Handy–Bessis bounds for the potential −2/r + 0.25r + 0.1r² (three dimensions, ℓ = 1)

A particle in three dimensions has H = ½p² + V(r), with V = −2/r + 0.25r + 0.1r² and ħ = m = 1. Its angular momentum is ℓ = 1. Bound the lowest level of this sector, E₀.

Bounds, including derived ones, are rounded outwards (lower ones down, upper ones up). Widths come from the printed numbers.

The reduced radial function u obeys −0.5u″ + Uu = Eu, with U = r⁻² − 2r⁻¹ + 0.25r + 0.1r², and vanishes at the origin like r². The lowest state has no node, so μₜ = ∫rᵗ Gu dr, with G = r², are the moments of a positive measure. For a test function Gh, (H − E)Gh = GR with
  R = −0.5h″ − 2r⁻¹h′ + (0.1r² + 0.25r − 2r⁻¹ − E)h.
At E = E₀, ∫GRu dr = 0. Taking h = rᵗ gives
  0.1μₜ₊₂ + 0.25μₜ₊₁ − Eμₜ − 2μₜ₋₁ − 0.5t(t + 3)μₜ₋₂ = 0
With μ₀ = 1, in terms of E, μ₁ and μ₋₁,
  μ₂ = 10E − 2.5μ₁ + 20μ₋₁
  μ₃ = 20 − 25E + 6.25μ₁ + 10Eμ₁ − 30μ₋₁
  μ₄ = 62.5E + 100E² + 4.375μ₁ − 50Eμ₁ + 75μ₋₁ + 200Eμ₋₁
  μ₅ = (3900E − 8000E² + 465μ₁ + 3000Eμ₁ + 1600E²μ₁ + 3400μ₋₁ − 12800Eμ₋₁)/16

Their Hankel matrix must be positive, also when weighted by r⁻¹. For instance,
  μ₂ − μ₁² = 10E − 2.5μ₁ + 20μ₋₁ − μ₁² ≥ 0
  μ₁μ₃ − μ₂² = −100E² + 20μ₁ + 25Eμ₁ − 400Eμ₋₁ + 10Eμ₁² + 70μ₁μ₋₁ − 400μ₋₁² ≥ 0
Where that fails, some h has R > 0, which the integral above forbids at E₀. At E = 0.23,
  h = r⁴ − 14r³ + 76r² − 189r + 183.5
  h′ = 4r³ − 42r² + 152r − 189
  h″ = 12r² − 84r + 152
  R = 0.1r⁶ − 1.15r⁵ + 3.87r⁴ + 1.32r³ − 32.38r² + 63.345r − 44.205 + 11r⁻¹
R is positive for r > 0, with minimum 0.079 at r ≈ 2.44. As h > 0 too, the local energy E + R/h exceeds E, and E₀ > 0.23 (Barta).
At E = 1,
  h = r⁴ + 300r³ − 3600r² + 14300r − 18600
  h′ = 4r³ + 900r² − 7200r + 14300
  h″ = 12r² + 1800r − 7200
  R = 0.1r⁶ + 30.25r⁵ − 286r⁴ + 228r³ + 4701r² − 14450r + 8000 + 8600r⁻¹
R is positive for r > 0, with minimum 65 at r ≈ 2.48. Here h changes sign at r ≈ 2.92. Kept only where h < 0, so that hR < 0, the test function is a trial state of energy below E, so E₀ < 1.
The table has the best bounds found as more moments are used, each with an exactly checked h. Diagonalization guides the search for E. The interval's width is relative to the first excitation energy in this sector, E₁ − E₀ ≈ 1.31.

moments up to | matrix size | E₀ | width | seconds
r² | 2 | none | — | 0.02
r⁴ | 3 | ≥ −2.33 | — | 0.04
r⁶ | 4 | [0.25, 0.78] | 0.40 | 0.04
r⁸ | 5 | [0.303, 0.364] | 0.047 | 0.05
r¹⁰ | 6 | [0.320, 0.3270] | 0.0053 | 0.05
r¹² | 7 | [0.32560, 0.3270] | 0.0011 | 0.06
r¹⁴ | 8 | [0.326015, 0.32613] | 8.8×10⁻⁵ | 0.07
r¹⁶ | 9 | [0.326038, 0.3260591] | 1.6×10⁻⁵ | 0.09
r²⁰ | 11 | [0.32605637, 0.32605658] | 1.6×10⁻⁷ | 0.1

With moments up to r⁸: without the matrix weighted by r⁻¹, only E₀ ≥ 0.09 is found. Any positive factor may multiply both the measure and the test function, which changes the recursion. With moments up to r⁸, and factors scaled to the diagonalized state's size:

factor | E₀ | width
exp(−0.7r) | [0.320, 0.334] | 0.011
exp(−2r) | [0.3246, 0.3285] | 0.0030
exp(−4r) | [0.317, 0.39] | 0.056
exp(−0.2r²) | [0.3226, 0.332] | 0.0072
exp(−0.5r²) | ≤ 0.3269 | —
exp(−r²) | ≤ 0.41 | —

With the factor exp(−2r),
  R = −0.5h″ + (2 − 2r⁻¹)h′ + (0.1r² + 0.25r − 2 + 2r⁻¹ − E)h
  0.1μₜ₊₂ + 0.25μₜ₊₁ − [2 + E]μₜ + 2(t + 1)μₜ₋₁ − 0.5t(t + 3)μₜ₋₂ = 0
At E = 0.3,
  h = r⁴ − 12r³ + 33r² + 20r + 43
  h′ = 4r³ − 36r² + 66r + 20
  h″ = 12r² − 72r + 66
  R = 0.1r⁶ − 0.95r⁵ − 2r⁴ + 47.85r³ − 176.6r² + 270.75r − 183.9 + 46r⁻¹
R is positive for r > 0, with minimum 0.33 at r ≈ 1.77. Also h > 0, so E₀ > 0.3.
At E = 0.35,
  h = r⁴ + 10r³ − 37r² − 70r − 68
  h′ = 4r³ + 30r² − 74r − 70
  h″ = 12r² + 60r − 74
  R = 0.1r⁶ + 1.25r⁵ − 3.55r⁴ − 29.75r³ + 128.65r² − 164.5r + 64.8 + 4r⁻¹
R is positive for r > 0, with minimum 0.52 at r ≈ 1.13. Here h changes sign at r ≈ 4.11, so E₀ < 0.35.

moments up to | E₀ with this factor | width | seconds
r² | ≥ −0.12 | — | 0.02
r⁴ | [0.22, 0.58] | 0.27 | 0.03
r⁶ | [0.304, 0.341] | 0.028 | 0.04
r⁸ | [0.3246, 0.3285] | 0.0030 | 0.04
r¹⁰ | [0.32584, 0.32620] | 2.7×10⁻⁴ | 0.05
r¹² | [0.326043, 0.326075] | 2.4×10⁻⁵ | 0.07
r¹⁴ | [0.3260550, 0.3260577] | 2.1×10⁻⁶ | 0.08
r¹⁶ | [0.32605629, 0.32605653] | 1.8×10⁻⁷ | 0.07

Together, these bounds put E₀ in [0.32605637, 0.32605653].

Perturbation theory about the Coulomb potential −4/r, whose lowest state is r² exp(−2r), multiplies that state by 1 + h₁ + h₂ + …, with
  h₁ = (60r − 6r² − r³)/60
  h₂ = (257445r² − 58380r³ − 5820r⁴ + 1032r⁵ + 80r⁶)/576000
Its partial sums, of the terms as rounded, compare with the best bounds on E₀ as follows.

order | energy term | sum | (sum − nearer bound)/(E₁ − E₀)
0 and 1 | 0.5 | 0.500000 | 0.13
2 | −601/2560 ≈ −0.234766 | 0.265234 | −0.046
3 | 1151/16384 ≈ 0.070251 | 0.335485 | 0.0072
4 | ≈ −0.005883 | 0.329602 | 0.0027
5 | ≈ −0.005691 | 0.323911 | −0.0016
6 | ≈ 0.001763 | 0.325674 | −2.9×10⁻⁴

Let E* be the lowest level for ℓ = 2. With test functions r³ exp(−2r) h,
  R = −0.5h″ + (2 − 3r⁻¹)h′ + (0.1r² + 0.25r − 2 + 4r⁻¹ − E)h
  0.1μₜ₊₂ + 0.25μₜ₊₁ − [2 + E]μₜ + 2(t + 2)μₜ₋₁ − 0.5t(t + 5)μₜ₋₂ = 0
  μ₂ = 20 + 10E − 2.5μ₁ − 40μ₋₁
  μ₃ = −110 − 25E + 26.25μ₁ + 10Eμ₁ + 130μ₋₁
  μ₄ = 745 + 462.5E + 100E² − 195.625μ₁ − 50Eμ₁ − 1125μ₋₁ − 400Eμ₋₁
At E = 1.2,
  h = r⁴ − 13r³ + 47r² − 20r + 32
  h′ = 4r³ − 39r² + 94r − 20
  h″ = 12r² − 78r + 94
  R = 0.1r⁶ − 1.05r⁵ − 1.75r⁴ + 63.35r³ − 300.2r² + 604r − 551.4 + 188r⁻¹
R is positive for r > 0, with minimum 0.50 at r ≈ 2.32. Also h > 0, so E* > 1.2.
At E = 1.29,
  h = r⁴ + 10r³ − 56r² − 40r − 20
  h′ = 4r³ + 30r² − 112r − 40
  h″ = 12r² + 60r − 112
  R = 0.1r⁶ + 1.25r⁵ − 6.39r⁴ − 38.9r³ + 254.24r² − 441.4r + 217.8 + 40r⁻¹
R is positive for r > 0, with minimum 0.99 at r ≈ 1.60. Here h changes sign at r ≈ 4.53, so E* < 1.29.
Moments up to r¹⁶ put E* in [1.2420830, 1.24208424], and E* − E₀ in [0.91602647, 0.91602787].